The order of 4 forms of H₂NP, by two-sided energy bounds

A. H₂NP is planar (yz), with N–P in that order along the twofold axis z. It has N–H = 1.02 Å, N–P = 1.65 Å and ∠HNP = 124°. Its state is the lowest ¹A₁ in C₂v, from 6a₁² 2b₂² 7a₁² 2b₁² 3b₂².
B. H₂NP is planar (yz), with N–P in that order along the twofold axis z. It has N–H = 1.02 Å, N–P = 1.70 Å and ∠HNP = 123°. Its state is the lowest ³A₂ in C₂v, from 6a₁² 2b₂² 7a₁² 2b₁² 3b₂¹ 3b₁¹.
C. HNPH is a chain H–N–P–H′ with dihedral angle τ (0° is cis), with z pointing from N to P and H in the yz plane on the +y side. It has N–H = 1.03 Å, N–P = 1.58 Å, P–H′ = 1.47 Å, ∠HNP = 117°, ∠H′PN = 106° and τ = 0°. Its state is the lowest ¹A′ in Cs, from 7a′² 8a′² 9a′² 2a″² 10a′².
D. HNPH is a chain H–N–P–H′ with dihedral angle τ (0° is cis), with z pointing from N to P and H in the yz plane on the +y side. It has N–H = 1.03 Å, N–P = 1.59 Å, P–H′ = 1.45 Å, ∠HNP = 109°, ∠H′PN = 99° and τ = 180°. Its state is the lowest ¹A′ in Cs, from 7a′² 8a′² 9a′² 2a″² 10a′².

At each geometry Ĥ is the Coulomb Hamiltonian of 10 electrons (14 more are frozen) in 9 orbitals: the highest occupied orbitals of restricted Hartree–Fock in cc-pVTZ, and the virtual combinations that complete the STO-3G space by largest overlap. Its rounded integrals define a finite-basis problem, not the continuum one. Bound the energy differences, in mEh, from k Lanczos steps on each Hartree–Fock (HF) determinant. Bounds are rounded outwards. Widths are taken from the printed bounds; other table entries, intermediate steps and diagnostics use unrounded values.

As exceptions, Ritz differences, bounds on differences and percentages based on them come from bounds that are already rounded. The percentage after “at least” is rounded down.

Count each spectrum from its own HF energy (−396.334 Eh for A), so that the first Lanczos element is a₁ = 0. Later diagonal elements are a_k, and off-diagonal ones b_k. β is the second level rounded down, proved by an untimed Cholesky factorization of the whole matrix with its lowest state lifted. Percentages are the largest uncertified weights of excitations.
form | HF energy | states | second level | β | largest part of b₁² | b₁ | a₂ | b₂
A | 0 | 1408 | 94% 3b₂² → 3b₁² | 166 | 16% 2b₂² → 4b₂² | 322.35 | 1788.60 | 665.25
B | −21.27671 | 1892 | 91% 2b₁ → 3b₁ | 188 | 22% 2b₂² → 4b₂² | 275.27 | 1833.27 | 501.07
C | −5.45074 | 2744 | 81% 2a″ → 3a″ | 265 | 14% 2a″² → 3a″² | 343.67 | 1554.30 | 680.92
D | −6.67172 | 2744 | 78% 2a″ → 3a″ | 258 | 14% 2a″² → 3a″² | 343.94 | 1538.09 | 667.41

The lowest Ritz value U is an upper bound, and Temple's U − σ²/(β − U) a lower one. Lehmann's, the best from the same moments, is the lowest level after adding the diagonal element that makes β an eigenvalue. Take k = 2. For D, U = 1538.09/2 − √(1538.09²/4 + 343.94²) ≈ −73.41, with the residual σ = 667.41×73.41/√(343.94² + 73.41²) = 139.31, so Temple gives −73.41 − 139.31²/331.41 ≈ −132.0. Lehmann's extra element is 258 + 667.41²/(1538.09 − 258 + 343.94²/258) = 514.2, which gives −123.0. For C, U = 1554.30/2 − √(1554.30²/4 + 343.67²) ≈ −72.60, with the residual σ = 680.92×72.60/√(343.67² + 72.60²) = 140.74, so Temple gives −72.60 − 140.74²/337.60 ≈ −131.3. Lehmann's extra element is 265 + 680.92²/(1554.30 − 265 + 343.67²/265) = 532.2, which gives −122.1.

To enclose the difference between C and D (uncertified, 1.715), start from that of the HF energies, add a bound on the first one's correlation energy, and subtract the opposite bound on the second's. The correlation energies shown use Lehmann's bound:
k | ms | correlation, D | correlation, C | Ritz difference (no bound) | Temple | Lehmann | width/difference
1 | 10 | [−458.6, 0] | [−445.7, 0] | 1.2 | [−444.5, 459.9] | [−444.5, 459.9] | 530
2 | 19 | [−123.0, −73.4] | [−122.1, −72.5] | 2.1 | [−56.7, 60.8] | [−47.5, 51.8] | 58
3 | 28 | [−94.5, −82.5] | [−94.3, −81.8] | 1.92 | [−16.3, 19.0] | [−10.6, 14.0] | 14
4 | 38 | [−89.2, −85.1] | [−88.9, −84.4] | 1.92 | [−6.0, 9.2] | [−2.6, 6.1] | 5.1
6 | 56 | [−86.90, −86.33] | [−86.41, −85.81] | 1.74 | [0.59, 2.85] | [1.14, 2.32] | 0.69
8 | 74 | [−86.598, −86.536] | [−86.106, −86.036] | 1.72 | [1.592, 1.829] | [1.650, 1.783] | 0.078
10 | 92 | [−86.570, −86.559] | [−86.076, −86.064] | 1.72 | [1.683, 1.743] | [1.703, 1.727] | 0.014
12 | 110 | [−86.568, −86.565] | [−86.073, −86.071] | 1.71 | [1.706, 1.722] | [1.712, 1.718] | 0.0035

Against the uncertified −86.57 and −86.07, the printed upper bounds at k = 4 are off by 1.47 and 1.67, which cancel to 0.2 in their difference. In the enclosure they add, along with Lehmann's 2.63 and 2.83, to 8.6 before its own rounding. The first row to prove that C lies above D is k = 6. Correlation within this space raises the difference by at least 40%.

form | largest weights (uncertified) | correlation, k = 12 | above D | kJ/mol | CCSD(T), kJ/mol
A | 95% RHF | [−65.819, −65.811] | [27.417, 27.429] | [71.98, 72.02] | 45.1
B | 97% ROHF | [−44.171, −44.169] | [27.789, 27.795] | [72.96, 72.98] | 45.5
C | 93% RHF and 2.7% 2a″² → 3a″² | [−86.073, −86.071] | [1.712, 1.718] | [4.49, 4.52] | 4.9
D | 93% RHF and 2.8% 2a″² → 3a″² | [−86.568, −86.565] | 0 | 0 | 0

No other symmetry of the same spin in this space falls below these bounds. The last column, uncertified, correlates the valence electrons in all of cc-pVTZ. It puts C 8.8% above the middle of its interval, an effect of the small space that the bounds do not cover.